Ground-state bootstrap of two planar rotors with gear-like coupling

The angles φⱼ have period 2π, and nⱼ = −i ∂/∂φⱼ has no cut-off. H = 0.5n₁² + n₂² + V, with
  V = cos 3φ₁ − 6 cos(2φ₁ + φ₂) + cos 3φ₂.
Bound the ground energy E₀ on both sides.

Bounds are rounded outwards (lower ones down, upper ones up). Gaps and growth factors come from the printed numbers.

The ground state is invariant under (φ₁, φ₂) → (−φ₁, −φ₂). For an angle θ, write i[H, θ] = 2κm with [θ, m] = i, and V′ = i[m, V]. The stationarity of m sin tθ is the recursion 2κt⟨m cos tθ m⟩ = ⟨V′ sin tθ⟩ − ½κt³⟨cos tθ⟩. For instance, at t = 1:
  θ = 3φ₁: κ = 4.5, m = (1/3)n₁, V′ = −sin 3φ₁ + 4 sin(2φ₁ + φ₂)
    ⟨m cos θ m⟩ = (−2 + 8⟨cos(φ₁ − φ₂)⟩ − 9⟨cos 3φ₁⟩ + 2⟨cos 6φ₁⟩ − 8⟨cos(5φ₁ + φ₂)⟩)/36
  θ = 2φ₁ + φ₂: κ = 3, m = (n₁ + n₂)/3, V′ = −sin 3φ₁ + 6 sin(2φ₁ + φ₂) − sin 3φ₂
    ⟨m cos θ m⟩ = (6 − ⟨cos(φ₁ − φ₂)⟩ − 3⟨cos(2φ₁ + φ₂)⟩ − ⟨cos(2φ₁ − 2φ₂)⟩ + ⟨cos(5φ₁ + φ₂)⟩ − 6⟨cos(4φ₁ + 2φ₂)⟩ + ⟨cos(2φ₁ + 4φ₂)⟩)/12
  θ = 3φ₂: κ = 9, m = (1/3)n₂, V′ = 2 sin(2φ₁ + φ₂) − sin 3φ₂
    ⟨m cos θ m⟩ = (−1 − 9⟨cos 3φ₂⟩ + 2⟨cos(2φ₁ − 2φ₂)⟩ − 2⟨cos(2φ₁ + 4φ₂)⟩ + ⟨cos 6φ₂⟩)/36

For a real periodic F, H is the local energy ε = (H exp F)/exp F plus a positive form in the operators ∂ⱼ − ∂ⱼF. Take
  F = −0.1 cos 3φ₁ + 0.8 cos(2φ₁ + φ₂) − 0.1 cos 3φ₂
  ∂₁F = 0.3 sin 3φ₁ − 1.6 sin(2φ₁ + φ₂)
  ∂₂F = −0.8 sin(2φ₁ + φ₂) + 0.3 sin 3φ₂
  ε = −1.0275 + 0.24 cos(φ₁ − φ₂) + 0.55 cos 3φ₁ − 3.6 cos(2φ₁ + φ₂) + 0.1 cos 3φ₂ + 0.24 cos(2φ₁ − 2φ₂) + 0.0225 cos 6φ₁ − 0.24 cos(5φ₁ + φ₂) + 0.96 cos(4φ₁ + 2φ₂) − 0.24 cos(2φ₁ + 4φ₂) + 0.045 cos 6φ₂
A sum of squares proves ε ≥ −4.25, so E₀ ≥ −4.25. With more harmonics,
  F = −0.16 cos(φ₁ − φ₂) − 0.15 cos 3φ₁ + 1.09 cos(2φ₁ + φ₂) − 0.09 cos 3φ₂ − 0.04 cos(2φ₁ − 2φ₂) + 0.01 cos(5φ₁ + φ₂) − 0.05 cos(4φ₁ + 2φ₂) + 0.01 cos(2φ₁ + 4φ₂)
  ε = −1.9098 + 0.2373 cos(φ₁ − φ₂) + 0.2596 cos 3φ₁ − 2.43855 cos(2φ₁ + φ₂) − 0.1062 cos(φ₁ + 2φ₂) + 0.1246 cos 3φ₂ + 0.0795 cos(2φ₁ − 2φ₂) + 0.009 cos(4φ₁ − φ₂) + 0.0477 cos(φ₁ − 4φ₂) + 0.048225 cos 6φ₁ − 0.3555 cos(5φ₁ + φ₂) + 1.18695 cos(4φ₁ + 2φ₂) + 0.006 cos(3φ₁ + 3φ₂) + 0.0183 cos(3φ₁ − 3φ₂) − 0.1143 cos(2φ₁ + 4φ₂) − 0.0048 cos(φ₁ + 5φ₂) + 0.03405 cos 6φ₂ + 0.0207 cos(5φ₁ − 2φ₂) + 0.0216 cos(2φ₁ − 5φ₂) − 0.0012 cos(7φ₁ − φ₂) + 0.0048 cos(4φ₁ − 4φ₂) − 0.01125 cos(8φ₁ + φ₂) + 0.1104 cos(7φ₁ + 2φ₂) − 0.327 cos(6φ₁ + 3φ₂) − 0.0072 cos(5φ₁ + 4φ₂) + 0.0924 cos(4φ₁ + 5φ₂) − 0.0108 cos(2φ₁ + 7φ₂) + 0.000675 cos(10φ₁ + 2φ₂) − 0.006 cos(9φ₁ + 3φ₂) + 0.015 cos(8φ₁ + 4φ₂) + 0.0009 cos(7φ₁ + 5φ₂) − 0.006 cos(6φ₁ + 6φ₂) + 0.0009 cos(4φ₁ + 8φ₂)
Now ε ≥ −3.79, so E₀ ≥ −3.79.

At level L, an operator O combines products of up to L of V's exponentials, and of up to L − 1 with one nⱼ. Every state has ⟨O†O⟩ ≥ 0, and the ground state is stationary and has ⟨O†[H, O]⟩ ≥ 0 too. The least and greatest ⟨H⟩ that they allow bound E₀, by exactly checked semidefinite duals. The gap is from the lower bound to the best trial energy, relative to the energy gained from V, −E₀ ≈ 3.44.

L | operators | lower, from ⟨O†O⟩ alone | lower | upper | gap | seconds
1 | 9 | −4.21 | −3.94 | none | 0.15 | 0.06
2 | 39 | −3.472 | −3.4443 | −0.51 | 0.0024 | 0.8
3 | 107 | −3.4424 | −3.436195 | −3.05 | 6.1×10⁻⁶ | 18

Trial states give E₀ ≤ −2.70 (a product state) and E₀ ≤ −3.436174 (all |nⱼ| ≤ 15). With constraints left out at level 2:

restriction | lower | distance from the best trial energy grows by
no exponential multiplies an nⱼ | −3.515 | ×9.7
no product of two exponentials | −3.55 | ×14
no new operator uses 3φ₁ | −3.511 | ×9.2
no new operator uses 2φ₁ + φ₂ | −3.69 | ×31
no new operator uses 3φ₂ | −3.488 | ×6.4

The constraints bound other means too. The last two columns are uncertified.

mean of | certified at level 2, with ⟨H⟩ ≤ the trial energy | an optimum of ⟨O†O⟩ ≥ 0 at level 1 | product state
cos(2φ₁ + φ₂) | [0.742, 0.755] | 0.76 | 0.67
cos 3φ₁ | [−0.345, −0.273] | −0.57 | −0.44
cos 3φ₂ | [−0.117, −0.087] | −0.37 | −0.15
n₁² | [1.85, 2.00] | 1.60 | 2.22
n₁n₂ | [0.733, 0.799] | 0.51 | 0 within 10⁻⁴
n₂² | [0.482, 0.539] | 0.51 | 0.78

Second-order perturbation theory gives −6.17, which is provably too low. The harmonic approximation min V + ½Σω, with min V ≈ −7.283 and ω ≈ 3.39, 6.68, gives −2.248, which is provably too high.